Which orbitals give the best lower bound from a few operators: one C–N σ bond of formyl cyanide with its C3–N bond stretched to 1.75 Å

Formyl cyanide (C₂HNO, SMILES O=CC#N, with its heavy atoms numbered from the left), with its C3–N bond stretched from 1.14 to 1.75 Å. We keep 2 electrons in 2 localized RHF/6-31G* orbitals, and freeze the other 26. Filled in the mean field: 1 = σ(C3–N). Empty: 2 = σ*(C3–N).

Let a_p and b_p remove an up and a down electron from orbital p, and E_pq = a_p†a_q + b_p†b_q. Then H = Σ h_pq E_pq + ½ Σ (pq|rs) (E_pq E_rs − δ_qr E_ps) is defined by these rounded integrals, with h_pq = h_qp and (pq|rs) = (qp|rs) = (rs|pq). Any others are set to zero. That can drop small repulsion integrals, apart from their mean field, which we add to h. With that and the rounding, this H is only a model of the active space. Energies are in millihartree.
h11 = −1354, h22 = −754, h12 = −31
(11|11) = 614, (11|22) = 580, (22|22) = 630
(12|12) = 166
(11|12) = 31, (22|12) = −55

E₀ is the lowest energy of this finite-basis H for N↑ = 1 up and N↓ = 1 down electrons. Write u_p = a_p†a_p and d_p = b_p†b_p for the occupations. ⟨H⟩ is linear in the moments, the expectation values of normal-ordered products, which make up the reduced density matrices (RDMs). As H is real, we can take the state to be real, so that a product and its adjoint have the same moment. We also average every state over exchanging up and down, so that ⟨d1⟩ = ⟨u1⟩ and so on. Minimizing ⟨H⟩ over all values of the moments that meet a chosen set of necessary conditions is a semidefinite program, and gives a lower bound (the variational 2-RDM method, or bootstrap).

The N-representability conditions that we impose are:
- Sum rules: ⟨(N↑ − 1)X⟩ = ⟨(N↓ − 1)X⟩ = 0, where X is 1, a_p†a_q or b_p†b_q.
- Box bounds: a product of occupations has a moment between 0 and 1, and any other moment is within ±0.5.
- ⟨A†A⟩ ≥ 0 for each single operator A that is a product of one or two creators or annihilators.
- The square O†O has ⟨O†O⟩ ≥ 0 for every real combination O of the operators in a chosen basis, so that their moment matrix ⟨A†B⟩ is positive semidefinite. It has a block for each way of changing N↑ and N↓, up to exchanging them: a†a (with b†b and 1), a†b, aa, ba, a†a†, a†b†, a and a†. Complete blocks give the P (pair), Q (hole pair) and G (particle–hole) conditions. With only two electrons, P alone would already be exact.

This H is small enough to diagonalize, so we do that first. To make a trial state, we take the main kets of the exact lowest state, and optimize and round their amplitudes. This trial state, which we don't normalize, gives an upper bound. In its kets, pq creates the singlet pair a_p†b_q† + a_q†b_p†, and pp creates a_p†b_p†.
ψ = 200|11⟩ − 27|22⟩ − 3|12⟩
Its energy is U ≈ −2116.603, and its correlation energy, counted from its first ket, is 23. The orbitals hold 1.96 and 0.04 electrons. By the gap we mean U minus the lower bound, and by a gain or loss a rise or fall of the lower bound. We also solve with complete blocks beforehand, and use that bound and E₀ to judge our progress and decide when to stop.

We start with an empty basis. The bound is then −2598.

A complete block is the same condition in any orbitals, but a few operators are not, and nor are the box bounds. We add up to 10 operators in these orbitals, and then start again in atom-centred orbitals that span the same space. To set that budget, we made a first run in each set of orbitals, not shown here. Each could go past 10 operators while its gap was still large, but had to stop once it had 22 or more. They added 8 and 4 respectively. We took the smallest number, but at least 10. At each step we look for single operators or small groups that would rule out the current minimizer, and shortlist them, mainly by cheap estimates that use ψ. We try each candidate by solving again, and keep the one that raises the bound most per operator. Those that we show or work through are picked afterwards: the winner, and a sample that favours large gains and violations. Choices are made before rounding, and ties or very near ties are broken arbitrarily. Gains, losses and computed bounds follow from the rounded gaps, so a very small gain or loss shows as zero. Moments, matrix entries, weights and other diagnostics are each rounded from unrounded values, so they can disagree in the last digits, or show as zero when small. Numbers are computed in floating point unless they are called proved. Proved bounds are rounded outwards, and the windows between them come from the printed numbers, as do percentages. By the minimizer we mean the optimal moments, taken near their analytic centre if they aren't unique.

The dual solution is a certificate: it writes ⟨H⟩ as the bound plus nonnegative terms, such as weighted squares. A term's slack is its value in ψ, so the slacks add up to the gap and show where the bound, or ψ, falls short. In a tight certificate, an operator's square can therefore have a large weight only if the operator nearly annihilates ψ. A certificate's split into squares isn't unique, so squares that we quote in different places can come from different splits. In tables, O combines the new operators, and perhaps some already in the basis, so that its square has a negative average at the minimizer.

Step 1. The gap is 481. We try 22 candidates, and show 8.
Terms with most slack, taking at most one from each block: 344(0.5 − ⟨d2a1†a2⟩) has 171; 332(0.5 + ⟨a1†b2†b1a2⟩) has 166.
The off-diagonal moments that lower the minimizer's energy most, relative to ψ, are ⟨a1†b2†b1a2⟩ = −0.5 (0.00 in ψ; coefficient 332 in ⟨H⟩, counting every term with this moment), ⟨a1†b1†b2a2⟩ = −0.5 (−0.13 in ψ; coefficient 332 in ⟨H⟩), ⟨d2a1†a2⟩ = 0.5 (0.00 in ψ; coefficient −220 in ⟨H⟩) and ⟨a1†a2⟩ = 0.25 (−0.01 in ψ; coefficient −124 in ⟨H⟩).
add | O | ⟨O†O⟩ | in ψ | gain
a1†a2, u2, b1†b2 | b1†b2 + 0.7 a1†a2 − 0.7 u2 | −1.4 | 0.03 | 338
a1†a2, u2, b1†b2, b2†b1 | b1†b2 + 0.9 a1†a2 − 0.9 u2 + 0.5 b2†b1 | −2.4 | 0.17 | 473
a2†a1, d2 | d2 − 0.4 a2†a1 | −0.24 | 0.17 | 146
a1†b1, a1†b2, a2†b2 | a1†b1 − a1†b2 − a2†b2 | −3.0 | 0.01 | 338
b1a1, b2a2 | b2a2 + 0.4 b1a1 | −0.24 | 0.069 | 143
b2a1, b1a2, b2a2 | b2a1 + b1a2 − b2a2 | −3.0 | 0.01 | 338
a1†b1†, a1†b2†, a2†b1† | a1†b1† + a1†b2† + a2†b1† | −3.0 | 0.01 | 338
a1†b2†, a2†b1† | a1†b2† + a2†b1† | −1.0 | <0.01 | 166
We keep a1†a2, u2, b1†b2 and b2†b1. To see why a1†a2 and b2†b1 go together, note that a1†a2|22⟩ = b2†b1|11⟩. These kets have amplitudes −27 and 200 in ψ, so they cancel in a1†a2 + 0.14 b2†b1. Its square averages to 0.00025 in ψ, against 0.018 for a1†a2 alone. The new certificate has b2†b1 in the square of a1†a2 − 0.37 u2 + 0.19 b1†b2 + 0.18 b2†b1, with weight 911, and its cross terms with b2†b1 supply all of the coefficient 332 of ⟨a1†b1†b2a2⟩ in ⟨H⟩.

If a square averages to −v at the minimizer, forcing it up to zero should raise the bound by about kv²/2, where k is its stiffness. A new operator often gains more than that, since it allows other squares too. One extra solve gives the stiffness of every square: 1/k = gᵀ(∇²Φ)⁻¹g, where g is the gradient of that average with respect to the independent moments, and Φ = −μ Σ log det is the interior-point solver's barrier, summed over the blocks and scalar inequalities, at the central path's point with μ = gap/200. These estimates can be a poor guide, so we leave them out at steps where box bounds account for much of the gap, and out of a step's table, or its set of worked examples, if that has an estimate far above the gap.

Step 2. The gap is 7.66. We try 22 candidates, and show 12.
Terms with most slack: the square of a1†a2 − 0.49 u2 + 0.31 b1†b2 + 0.19 b2†b1 with weight 702 has 5.6.
(a) The minimizer has ⟨u1d1⟩ = 0.94 (0.98 in ψ) and ⟨a1†b1†b2a2⟩ = −0.166 (−0.133 in ψ; coefficient 332 in ⟨H⟩). For A = a1†b1† and B = a2†b2†,
⟨A†A⟩ = 1 − 2⟨u1⟩ + ⟨u1d1⟩ = 0
⟨A†B⟩ = ⟨a1†b1†b2a2⟩ = −0.17, ⟨B†B⟩ = 1 − 2⟨u2⟩ + ⟨u2d2⟩ = 0.94
So O = A + 0.2B has ⟨O†O⟩ = −0.030, against 0.0041 in ψ.
Adding a1†b1† and a2†b2† would give the enlarged matrix the lowest eigenvalue −0.029, whose eigenvector's square has stiffness 16000, which suggests a gain of 6.7. They gain 2.25.
(b) The minimizer has ⟨u1d2⟩ = 0.029 (0.000 in ψ), ⟨a1†a2⟩ = 0.014 (−0.013 in ψ; coefficient −124 in ⟨H⟩), ⟨a1†b1†b2a2⟩ = −0.166 (−0.133 in ψ; coefficient 332 in ⟨H⟩), ⟨u1⟩ = 0.97, ⟨u2⟩ = 0.029, ⟨u1d1⟩ = 0.94 and ⟨d1a1†a2⟩ = −0.014. For O = a1†b2 − 0.4 a1†b1 − 0.2 a2†b1,
⟨O†O⟩ = [⟨u2⟩ − ⟨u1d2⟩] + 0.16[⟨u1⟩ − ⟨u1d1⟩] + 0.04[⟨u1⟩ − ⟨u1d2⟩] − 0.8[⟨a1†a2⟩ − ⟨d1a1†a2⟩] + 0.4⟨a1†b1†b2a2⟩ − 0.16⟨d1a1†a2⟩ = 0.000 + 0.005 + 0.038 − 0.022 − 0.066 + 0.002 = −0.043, against 0.0049 in ψ.
Adding a1†b1, a1†b2 and a2†b1 would give eigenvalue −0.039 and stiffness 52, so we expect 0.04. They gain 6.23.
(c) The minimizer has ⟨u1d1⟩ = 0.94 (0.98 in ψ) and ⟨a1†a2⟩ = 0.014 (−0.013 in ψ; coefficient −124 in ⟨H⟩). For A = a1†b1†, B = a2†b1† and C = a2†b2†,
⟨A†A⟩ = 1 − 2⟨u1⟩ + ⟨u1d1⟩ = 0
⟨A†B⟩ = −⟨a1†a2⟩ + ⟨d1a1†a2⟩ = −0.029, ⟨B†B⟩ = 1 − ⟨u1⟩ − ⟨u2⟩ + ⟨u1d2⟩ = 0.03
⟨A†C⟩ = ⟨a1†b1†b2a2⟩ = −0.17, ⟨B†C⟩ = −⟨a1†a2⟩ + ⟨d2a1†a2⟩ = 0.01, ⟨C†C⟩ = 1 − 2⟨u2⟩ + ⟨u2d2⟩ = 0.94
So O = A + 0.4B + 0.2C has ⟨O†O⟩ = −0.047, against 0.0049 in ψ.
Adding a1†b1†, a2†b1† and a2†b2† would give eigenvalue −0.039 and stiffness 52, so we expect 0.04. They gain 6.23.
Gains from other candidates: a2†a1 → 0.61; d2 → 0.18; a1†b1 and a1†b2 → 3.30; a1†b2, a2†b1 and a2†b2 → 6.23; a1†b2 and a2†b2 → 3.30; b1a1, b2a1 and b2a2 → 6.23; b1a1, b1a2 and b2a2 → 6.23; b1a1 and b2a2 → 2.25; b1a2 and b2a2 → 3.30.
We keep a1†b1, a1†b2 and a2†b1. Note that a1†b2|22⟩ = −a2†b1|11⟩. These kets have amplitudes −27 and 200 in ψ, so they cancel in a1†b2 − 0.14 a2†b1. Its square averages to 0.00002 in ψ, against 0.018 for a1†b2 alone. The new certificate has a2†b1 in the square of a1†b2 − 0.14 a2†b1, with weight 550, and its cross terms with a2†b1 supply 159 of the coefficient 332 of ⟨a1†b1†b2a2⟩ in ⟨H⟩.

Step 3. The gap is 1.433. We try 15 candidates, and show 10.
Slack in each block or other part of the certificate, leaving out any that rounds to zero: a†a 1.12, a†b 0.31.
Terms with most slack: the square of a1†a2 + 0.28 b1†b2 + 0.14 b2†b1 − 0.11 u2 with weight 597 has 1.12; the square of a1†b1 + 0.17 a1†b2 − 0.07 a2†b1 with weight 435 has 0.31.
(a) The minimizer has ⟨a1†b2†b1a2⟩ = −0.0055 (0.000 in ψ; coefficient 332 in ⟨H⟩), ⟨a1†b1†b2a2⟩ = −0.141 (−0.133 in ψ; coefficient 332 in ⟨H⟩), ⟨u1⟩ = 0.98, ⟨u2⟩ = 0.0220 and ⟨u1u2⟩ = 0. For O = a1†a2 + b1†b2 + 0.14 a2†a1 + 0.14 b2†b1,
⟨O†O⟩ = 2[⟨u2⟩ − ⟨u1u2⟩] + 0.0392[⟨u1⟩ − ⟨u1u2⟩] + 2.0392⟨a1†b2†b1a2⟩ + 0.56⟨a1†b1†b2a2⟩ = 0.0440 + 0.0384 − 0.0112 − 0.0790 = −0.0078, against 0.00095 in ψ.
Adding a2†a1 would give eigenvalue −0.0040 and stiffness 400000, so we expect 3.2, except that a gain can't exceed the gap. It gains 1.157.
(b) The minimizer has ⟨a1†b2†b1a2⟩ = −0.005 (0.000 in ψ; coefficient 332 in ⟨H⟩) and ⟨u2⟩ = 0.022 (0.018 in ψ). For A = a1†b2† and B = a2†b1†,
⟨A†A⟩ = 1 − ⟨u1⟩ − ⟨u2⟩ + ⟨u1d2⟩ = 0.002
⟨A†B⟩ = ⟨a1†b2†b1a2⟩ = −0.0055, ⟨B†B⟩ = 1 − ⟨u1⟩ − ⟨u2⟩ + ⟨u1d2⟩ = 0.002
So O = A + B has ⟨O†O⟩ = −0.0070, against 0.00088 in ψ.
Adding a1†b2† and a2†b1† would give eigenvalue −0.0039 and stiffness 410000, so we expect 3.1, except that a gain can't exceed the gap. They gain 1.148.
(c) The minimizer has ⟨u1d2⟩ = 0.0016. For O = b2a1 + b1a2,
⟨O†O⟩ = 2⟨u1d2⟩ + 2⟨a1†b2†b1a2⟩ = 0.0032 − 0.0110 = −0.0078, against 0.00088 in ψ.
Adding b2a1 and b1a2 would give eigenvalue −0.0039 and stiffness 410000, so we expect 3.1, except that a gain can't exceed the gap. They gain 1.148.
Gains from other candidates: the constant → 0.929; u1 → 0.929; u1 and a2†a1 → 1.431; a2†a1 and d1 → 1.431; a2†b2 → 1.431; b1a1, b2a1 and b1a2 → 1.431; b2a1, b1a2 and b2a2 → 1.431.
We keep a2†b2, which flips the spin in σ*(C3–N). The new certificate has a2†b2 in the square of a2†b2 − 0.28 a1†b1 + 0.15 a1†b2, with weight 589, and its cross terms with a2†b2 supply all of the coefficient 332 of ⟨a1†b2†b1a2⟩ in ⟨H⟩.

With 8 operators added, the bound is −2116.605 and the gap is 0.002. We stop here, because little is left to gain in this way.

For a proof in whole numbers, we take the conditions that we chose, and leave out operators or split blocks wherever that loses little. We then search for whole numbers near their sum-of-squares certificate for 20⟨H⟩, by lattice reduction and simulated annealing, having found nothing good enough for 10⟨H⟩. Each Gram matrix Z below is given by its lower triangle. It is positive semidefinite, since in Gaussian elimination every pivot is positive, and so Σ Z_AB ⟨A†B⟩ ≥ 0.

a1†b2: 24773
a1†b1: −1716 11269
a2†b2: 1724 −3320 11205
a2†b1: −3320 0 0 453
Pivots: 24773, 11150, 10166, 0.64

Sum rules: (N↑ − 1)(−42333 − 15858 u1 + 23549 d1 − 952 b1†b2 + 23805 d2)
Subtract the averages of all these from 20⟨H⟩. For example, these coefficients of 20⟨H⟩ split as follows:
⟨u1⟩: −54160 = 11722 (a†b) − 65882 (sum rules)
⟨a1†a2⟩: −2480 = −3432 (a†b) + 952 (sum rules)
⟨u2⟩: −30160 = 35978 (a†b) − 66138 (sum rules)
⟨u1d1⟩: 12280 = −11269 (a†b) + 23549 (sum rules)
⟨d1a1†a2⟩: 2480 = 3432 (a†b) − 952 (sum rules)
⟨a1†b2†b1a2⟩: 6640 = 6640 (a†b)
⟨a1†b1†b2a2⟩: 6640 = 6640 (a†b)
⟨d2a1†a2⟩: −4400 = −3448 (a†b) − 952 (sum rules)
⟨u2d2⟩: 12600 = −11205 (a†b) + 23805 (sum rules)
The remainder is −42333 + 32418⟨u1u2⟩ + 1072⟨u1d2⟩, which by the box bounds is at least −42333.
So E₀ ≥ −42333/20. The computed bound was −2116.605, so this shorter proof gives up 0.045.

With the trial state, we have proved −2116.650 ≤ E₀ ≤ −2116.603, a window of 0.047, or 0.20% of ψ's correlation energy. Our earlier diagonalization gave E₀ ≈ −2116.605, so the lower bound is off by 0.045 and the upper by 0.002.

Now take atom-centred orbitals. In terms of the first set of orbitals χ, they are:
1 = sp(C3→N) ≈ 0.77χ1 + 0.63χ2
2 = sp(N→C3) ≈ 0.63χ1 − 0.77χ2
The integrals are rounded afresh, so E₀ may change a little:
h11 = −1143, h22 = −966, h12 = −289
(11|11) = 752, (11|22) = 424, (22|22) = 803
(12|12) = 10
(11|12) = 11, (22|12) = −14

As before, we first diagonalize H, solve with complete blocks, and make a trial state:
ψ = 20|12⟩ + 19|11⟩ + 12|22⟩
Its energy is U ≈ −2118.950, and its correlation energy, counted from the determinant of its most occupied natural orbitals, is 23. The orbitals hold 1.17 and 0.83 electrons.

With the same starting basis, the bound is −2311.0.

Step 1. The gap is 192.0. We try 21 candidates, and show 12.
Terms with most slack: 100(0.5 − ⟨d2a1†a2⟩) has 32; 1112(0.5 − ⟨a1†a2⟩) has 28; 20(0.5 + ⟨a1†b2†b1a2⟩) has 16.
(a) The minimizer has ⟨a1†b1†b2a2⟩ = −0.5 (0.17 in ψ; coefficient 20 in ⟨H⟩), ⟨u1⟩ = 0.5, ⟨u2⟩ = 0.5, ⟨u1d2⟩ = 0.5, ⟨u2d2⟩ = 0, ⟨a1†a2⟩ = 0.5 and ⟨d2a1†a2⟩ = 0.5. For O = a1†b2 − 0.8 a2†b1 + 0.4 a2†b2,
⟨O†O⟩ = [⟨u2⟩ − ⟨u1d2⟩] + 0.64[⟨u1⟩ − ⟨u1d2⟩] + 0.16[⟨u2⟩ − ⟨u2d2⟩] + 1.6⟨a1†b1†b2a2⟩ − 0.8⟨d2a1†a2⟩ − 0.64[⟨a1†a2⟩ − ⟨d2a1†a2⟩] = 0.00 + 0.00 + 0.08 − 0.80 − 0.40 + 0.00 = −1.12, against 0.28 in ψ.
Adding a1†b2, a2†b1 and a2†b2 would constrain ⟨d2a1†a2⟩, ⟨a1†a2⟩ and ⟨a1†b1†b2a2⟩, whose box-bound terms have slack 32 + 28 + 13 = 73. They gain 175.8.
(b) The minimizer has ⟨u1d1⟩ = 0. For O = a1†b1† + a2†b2†,
⟨O†O⟩ = [1 − 2⟨u1⟩ + ⟨u1d1⟩] + [1 − 2⟨u2⟩ + ⟨u2d2⟩] + 2⟨a1†b1†b2a2⟩ = 0.00 + 0.00 − 1.00 = −1.00, against 0.74 in ψ.
Adding a1†b1† and a2†b2† would constrain ⟨a1†b1†b2a2⟩, whose box-bound term has slack 13. They gain 10.0. The new minimizer satisfies this square mainly by moving ⟨a1†b1†b2a2⟩ from −0.5 to 0.
(c) For O = b2a2 − 0.6 b1a2,
⟨O†O⟩ = ⟨u2d2⟩ + 0.36⟨u1d2⟩ − 1.2⟨d2a1†a2⟩ = 0.00 + 0.18 − 0.60 = −0.42, against 0 in ψ.
Adding b1a2 and b2a2 would constrain ⟨d2a1†a2⟩, whose box-bound term has slack 32. They gain 47.7.
Gains from other candidates: a2†a1, u2 and b1†b2 → 20.0; a1†b1 and a1†b2 → 47.7; a1†b2 and a2†b1 → 10.0; a1†b2 and a2†b2 → 47.7; b1a1 and b2a2 → 10.0; b2a1, b1a2 and b2a2 → 50.0; b2a1 and b2a2 → 47.7; a1†b1†, a1†b2† and a2†b2† → 175.8; a1†b1† and a2†b1† → 47.7.
We keep a1†b2, a2†b1 and a2†b2. The operator a2†b2 − 0.8 a2†b1 takes an electron from the antibonding combination of sp(N→C3) and sp(C3→N), φ2 − 0.8φ1 (where φ_p is orbital p), which holds only 0.018 down electrons. So its square averages to only 0.018 in ψ, against 0.31 for a2†b2 alone. The new certificate has a2†b2 in the square of a2†b2 + 0.69 a1†b2 − 0.63 a2†b1, with weight 880, and its cross terms with a2†b2 supply −1112 of the coefficient −1156 of ⟨a1†a2⟩ in ⟨H⟩.

Step 2. The gap is 16.20. We try 13 candidates, and show 8.
Terms with most slack: 20(0.5 + ⟨a1†b2†b1a2⟩) has 16.1.
(a) The minimizer has ⟨a1†b2†b1a2⟩ = −0.5 (0.31 in ψ; coefficient 20 in ⟨H⟩), ⟨u1⟩ = 0.58, ⟨u2⟩ = 0.42, ⟨u1u2⟩ = 0, ⟨a1†a2⟩ = 0.47 and ⟨d1a1†a2⟩ = 0.29. For O = b1†b2 + 0.9 a1†a2 − 0.8 d1,
⟨O†O⟩ = 1.81[⟨u2⟩ − ⟨u1u2⟩] + 0.64⟨u1⟩ + 1.8⟨a1†b2†b1a2⟩ − 1.6⟨a1†a2⟩ − 1.44⟨d1a1†a2⟩ = 0.76 + 0.37 − 0.90 − 0.75 − 0.42 = −0.94, against 0.50 in ψ.
Adding a1†a2, d1 and b1†b2 would constrain ⟨a1†b2†b1a2⟩, whose box-bound term has slack 16.1. They gain 12.76.
(b) The minimizer has ⟨u1d1⟩ = 0.27, ⟨u1d2⟩ = 0.31, ⟨u2d2⟩ = 0.11 and ⟨d2a1†a2⟩ = 0.19. For O = a1†b1 − a2†b2 + 0.8 a2†b1,
⟨O†O⟩ = [⟨u1⟩ − ⟨u1d1⟩] + [⟨u2⟩ − ⟨u2d2⟩] + 0.64[⟨u1⟩ − ⟨u1d2⟩] + 2⟨a1†b2†b1a2⟩ − 1.6⟨d1a1†a2⟩ − 1.6[⟨a1†a2⟩ − ⟨d2a1†a2⟩] = 0.31 + 0.31 + 0.17 − 1.00 − 0.46 − 0.45 = −1.12, against 0.47 in ψ.
Adding a1†b1 would constrain ⟨a1†b2†b1a2⟩, whose box-bound term has slack 16.1. It gains 16.18.
(c) For O = b2a1 + b1a2,
⟨O†O⟩ = 2⟨u1d2⟩ + 2⟨a1†b2†b1a2⟩ = 0.62 − 1.00 = −0.38, against 1.2 in ψ.
Adding b2a1 and b1a2 would constrain ⟨a1†b2†b1a2⟩, whose box-bound term has slack 16.1. They gain 3.78.
Gains from other candidates: the constant, a1†a2 and b1†b2 → 10.52; a1†a2 and b1†b2 → 1.52; b1a1, b2a1 and b1a2 → 16.18; b2a1, b1a2 and b2a2 → 16.18; a1†b2†, a2†b1† and a2†b2† → 16.18.
We keep a1†b1, which flips the spin in sp(C3→N). The operator a1†b1 + 0.8 a2†b1 puts an electron into the bonding combination of sp(C3→N) and sp(N→C3), φ1 + 0.8φ2, which already holds 0.98 up electrons. So its square averages to only 0.018 in ψ, against 0.31 for a1†b1 alone. The new certificate has a1†b1 in the square of a1†b1 − 0.7 a1†b2 + 0.64 a2†b1 + …, with weight 434, and its cross terms with a1†b1 supply −606 of the coefficient −1156 of ⟨a1†a2⟩ in ⟨H⟩.

With 4 operators added, the bound is −2118.969 and the gap is 0.019. We stop here, because little is left to gain in this way.

For a proof in whole numbers, we take the conditions that we chose, and leave out operators or split blocks wherever that loses little. We then search for whole numbers near their sum-of-squares certificate for 10⟨H⟩, by lattice reduction and simulated annealing. Each Gram matrix Z below is given by its lower triangle. It is positive semidefinite, since in Gaussian elimination every pivot is positive, and so Σ Z_AB ⟨A†B⟩ ≥ 0.

a1†b2: 9900
a2†b1: −100 5850
a2†b2: 3049 −2769 4353
a1†b1: −3011 2791 −100 4327
Pivots: 9900, 5849, 2132, 0.92

Sum rules: (N↑ − 1)(−21190 − 10327 u1 + 11847 d1 + 12383 d2)
Subtract the averages of all these from 10⟨H⟩. For example, these coefficients of 10⟨H⟩ split as follows:
⟨u1⟩: −22860 = 10177 (a†b) − 33037 (sum rules)
⟨a1†a2⟩: −11560 = −11560 (a†b)
⟨u2⟩: −19320 = 14253 (a†b) − 33573 (sum rules)
⟨u1d1⟩: 7520 = −4327 (a†b) + 11847 (sum rules)
⟨d1a1†a2⟩: 440 = 440 (a†b)
⟨u1d2⟩: 8480 = −15750 (a†b) + 24230 (sum rules)
⟨a1†b2†b1a2⟩: 200 = 200 (a†b)
⟨a1†b1†b2a2⟩: 200 = 200 (a†b)
⟨d2a1†a2⟩: −560 = −560 (a†b)
⟨u2d2⟩: 8030 = −4353 (a†b) + 12383 (sum rules)
The remainder is −21190 + 18607⟨u1u2⟩, which by the box bounds is at least −21190.
So E₀ ≥ −21190/10. The computed bound was −2118.969, so this shorter proof gives up 0.031.

With the trial state, we have proved −2119.000 ≤ E₀ ≤ −2118.950, a window of 0.050, or 0.22% of ψ's correlation energy. Our earlier diagonalization gave E₀ ≈ −2118.969, so the lower bound is off by 0.031 and the upper by 0.019.

Each set of orbitals has its own trial state, and complete blocks would leave them gaps of 0.002 and 0.019. So to compare them, we give how far each gap is above that:
operators added, at most | localized orbitals | atom-centred orbitals
0 | 481 | 192.0
2 | 481 | 192.0
3 | 481 | 16.18
5 | 7.66 | 0.000
6 | 7.66 | 0.000
8 | 0.000 | 0.000
The search in atom-centred orbitals stopped at 4 operators, so its column can't improve beyond that.